Free energy of the Ising ferromagnet on the stacked Lieb lattice with two types of bond

The infinite stacked Lieb lattice has sites A, B and C in each cell (x,y,z). With a bare letter meaning cell 0, the bonds of type 1 are the translates of A–B, A–B(−1,0,0), A–C, A–C(0,−1,0), B–B(0,0,1) and C–C(0,0,1); those of type 2 are the translates of A–A(0,0,1). Each site has a spin + or −, and δᵢⱼ is 1 for equal spins and 0 otherwise. The Boltzmann weight has a factor (6/5)^δᵢⱼ for each bond of type 1 and 6^δᵢⱼ for each bond of type 2. Up to a shift of the energy's zero, that is H = −ΣJσᵢσⱼ with βJ₁ = 0.091 and βJ₂ = 0.896. Z sums these weights on a box of N sites with free boundaries. Bound p = lim (ln Z)/N, which is −βf per site.

Bounds are rounded outwards (lower ones down, upper ones up). Gaps and percentages come from the printed numbers.

Give the states +, − independent probabilities (29/30, 1/30) on A; (3/5, 2/5) on B and C. By Gibbs–Bogoliubov, p is at least any state's entropy plus its mean log weight, here 0.49739 + 1.13778 ln(6/5) + 0.31185 ln 6, so p ≥ 1.2635.

Order the sites by z, then y, then x, then letter, and write the weight as a product of one factor W per site, which depends on that site and on a few earlier ones, its shield. Summing over the last site turns its W into a number R(shield), and so on backwards, so each site multiplies Z by between min R and max R. Moving a positive factor from some sites in one W to their translates in another leaves p unchanged, and can make R more even. Each site is numbered 0, and its shield 1, 2, … is the first k of its list, but always includes those before the semicolon, with which it interacts.
A: B(−1,0,0), C(0,−1,0), A(0,0,−1); C(0,0,−1), B(0,0,−1), A(0,1,−1), A(1,0,−1), A(−1,0,0), A(0,−1,0), C(1,−1,0), A(1,1,−1), A(1,−1,0)
B: A, B(0,0,−1); A(1,0,−1), C(1,−1,0), C(1,0,−1), B(1,0,−1), A(1,1,−1), A(2,0,−1), A(1,−1,0), C(2,−1,0), A(0,−1,0), C(0,−1,0)
C: A, C(0,0,−1); A(0,1,−1), B(0,1,−1), C(0,1,−1), B(−1,1,−1), A(1,1,−1), A(0,2,−1), A(−1,1,−1), C(−1,0,0), A(−1,0,0), B
Shield states are listed up to reversing all spins.

With nothing moved, only the sites that interact with site 0 matter.
A: W = (6/5)^(δ₀₁ + δ₀₂) · 6^δ₀₃, so R(+++) = 216/25 + 1 = 241/25, R(++−) = 36/25 + 6 = 186/25, R(+−+) = R(+−−) = 36/5 + 6/5 = 42/5.
B: W = (6/5)^(δ₀₁ + δ₀₂), so R(++) = 36/25 + 1 = 61/25, R(+−) = 2×6/5 = 12/5.
C: W = (6/5)^(δ₀₁ + δ₀₂), so R(++) = 36/25 + 1 = 61/25, R(+−) = 2×6/5 = 12/5.
Hence 186/25 × 12/5 × 12/5 ≤ e^(3p) ≤ 241/25 × 61/25 × 61/25, and 1.252 ≤ p ≤ 1.350.

At k = 3, move factors from 1,3 of A to 0,3 of B and 2,3 of A to 0,3 of C.
A: W = (6/5)^(δ₀₁ + δ₀₂) · 6^δ₀₃ · (7/8)^(δ₁₃ + δ₂₃), so R(+++) = 6.615 + 0.766 = 7.381, R(++−) = 1.440 + 6.000 = 7.440, R(+−+) = R(+−−) = 6.300 + 1.050 = 7.350.
B: W = (6/5)^(δ₀₁ + δ₀₂) · (8/7)^δ₀₃, so R(+++) = 288/175 + 1 = 463/175, R(++−) = 36/25 + 8/7 = 452/175, R(+−+) = R(+−−) = 48/35 + 6/5 = 18/7.
C: W = (6/5)^(δ₀₁ + δ₀₂) · (8/7)^δ₀₃, so R(+++) = 288/175 + 1 = 463/175, R(++−) = 36/25 + 8/7 = 452/175, R(+−+) = R(+−−) = 48/35 + 6/5 = 18/7.
Hence, rounding outwards, 7.350 × 18/7 × 18/7 ≤ e^(3p) ≤ 7.440 × 463/175 × 463/175, and 1.294 ≤ p ≤ 1.318.

At k = 4, move factors from 1,2 of A to 0,4 of B; 1,3 of A to 0,3 of B; 2,3 of A to 0,3 of C; 3,4 of A to 1,0 of C; 1,2 of C to 0,4 of A and 2,3 of C to 2,0 of A.
A: W = (6/5)^(δ₀₁ + δ₀₂) · 6^δ₀₃ · (115/116)^δ₁₂ · (22/25)^δ₁₃ · (20/23)^δ₂₃ · (76/77)^(−δ₀₂ + δ₃₄) · (55/54)^δ₀₄, so R(++++) = 7.425, R(+++−) = 7.413, R(++−+) = 7.421, R(++−−) = 7.407, R(+−++) = 7.426, R(+−+−) = 6.336 + 1.090 = 7.426, R(+−−+) = 1.063 + 6.343 = 7.406, R(+−−−) = 7.407.
B: W = (6/5)^(δ₀₁ + δ₀₂) · (116/115)^δ₀₄ · (25/22)^δ₀₃, so R(++++) = 1.651 + 1 = 2.651, R(+++−) = 1.636 + 1.009 = 2.645, R(++−+) = 1.453 + 1.136 = 2.589, R(++−−) = 1.440 + 1.146 = 2.586, R(+−++) = R(+−−−) = 1.375 + 1.200 = 2.575, R(+−+−) = R(+−−+) = 1.364 + 1.210 = 2.574.
C: W = (6/5)^(δ₀₁ + δ₀₂) · (23/20)^δ₀₃ · (77/76)^(δ₀₁ − δ₂₃) · (54/55)^δ₁₂, so R(++++) = R(+++−) = 1.626 + 0.969 = 2.595, R(++−+) = R(++−−) = 1.4324 + 1.1291 ≈ 2.562, R(+−++) = R(+−+−) = 1.398 + 1.200 = 2.598, R(+−−+) = R(+−−−) = 1.200 + 1.362 = 2.562.
Hence, rounding outwards, 7.406 × 2.574 × 2.561 ≤ e^(3p) ≤ 7.426 × 2.651 × 2.599, and 1.296 ≤ p ≤ 1.312.

Next, arbitrary moved factors are optimized for each side separately, the lower one by a local search. The upper bound is then the Markov entropy decomposition, which replaces the entropy per site by that of a site given its shield. Gaps are relative to Δ = p − 1.1741, the gain over uniformly random states, which is 0.128 at the midpoint of the best bounds.
k | shield states | p ≥ | p ≤ | gap/Δ | time
2 | 8 | 1.277 | 1.350 | 57% | 0.2 s
3 | 12 | 1.294 | 1.310 | 13% | 0.2 s
4 | 24 | 1.296 | 1.308 | 9.4% | 0.2 s
5 | 48 | 1.2981 | 1.3068 | 6.8% | 0.3 s
6 | 96 | 1.2987 | 1.3060 | 5.7% | 0.3 s
8 | 384 | 1.3003 | 1.3042 | 3.0% | 0.9 s
10 | 1,536 | 1.30201 | 1.30250 | 0.38% | 8 s
12 | 6,144 | 1.30204 | 1.30247 | 0.34% | 34 s

Adding A(1,0,−1) for B and A(0,1,−1) for C at k = 3 divides the gap by 4.6, while adding A(0,1,−1) for A, B(1,0,−1) for B and B(−1,1,−1) for C at k = 6 removes 16% of it. The Bethe approximation, 1.30136, lies 0.53% of Δ below the best lower bound. At k = 8, the upper bound is 1.350 with nothing moved, no better with one-site factors and 1.3042 with pairs, as with all factors.

The local distribution that attains the k = 12 upper bound has, uncertified, ⟨δᵢⱼ⟩ = 0.556 on type 1 and ⟨δᵢⱼ⟩ = 0.859 on type 2, against 0.569 and 0.936 in the product state. With the weight 6^(δᵢⱼ) changed to w^(δᵢⱼ), w = 60/11 gives p ≤ 1.27537 and w = 33/5 gives p ≤ 1.32994. As p is convex in ln w, with slope (1/3)⟨δᵢⱼ⟩ on type 2, chords to p ≥ 1.30204 prove 0.839 ≤ ⟨δᵢⱼ⟩ ≤ 0.879, averaged over bonds of type 2.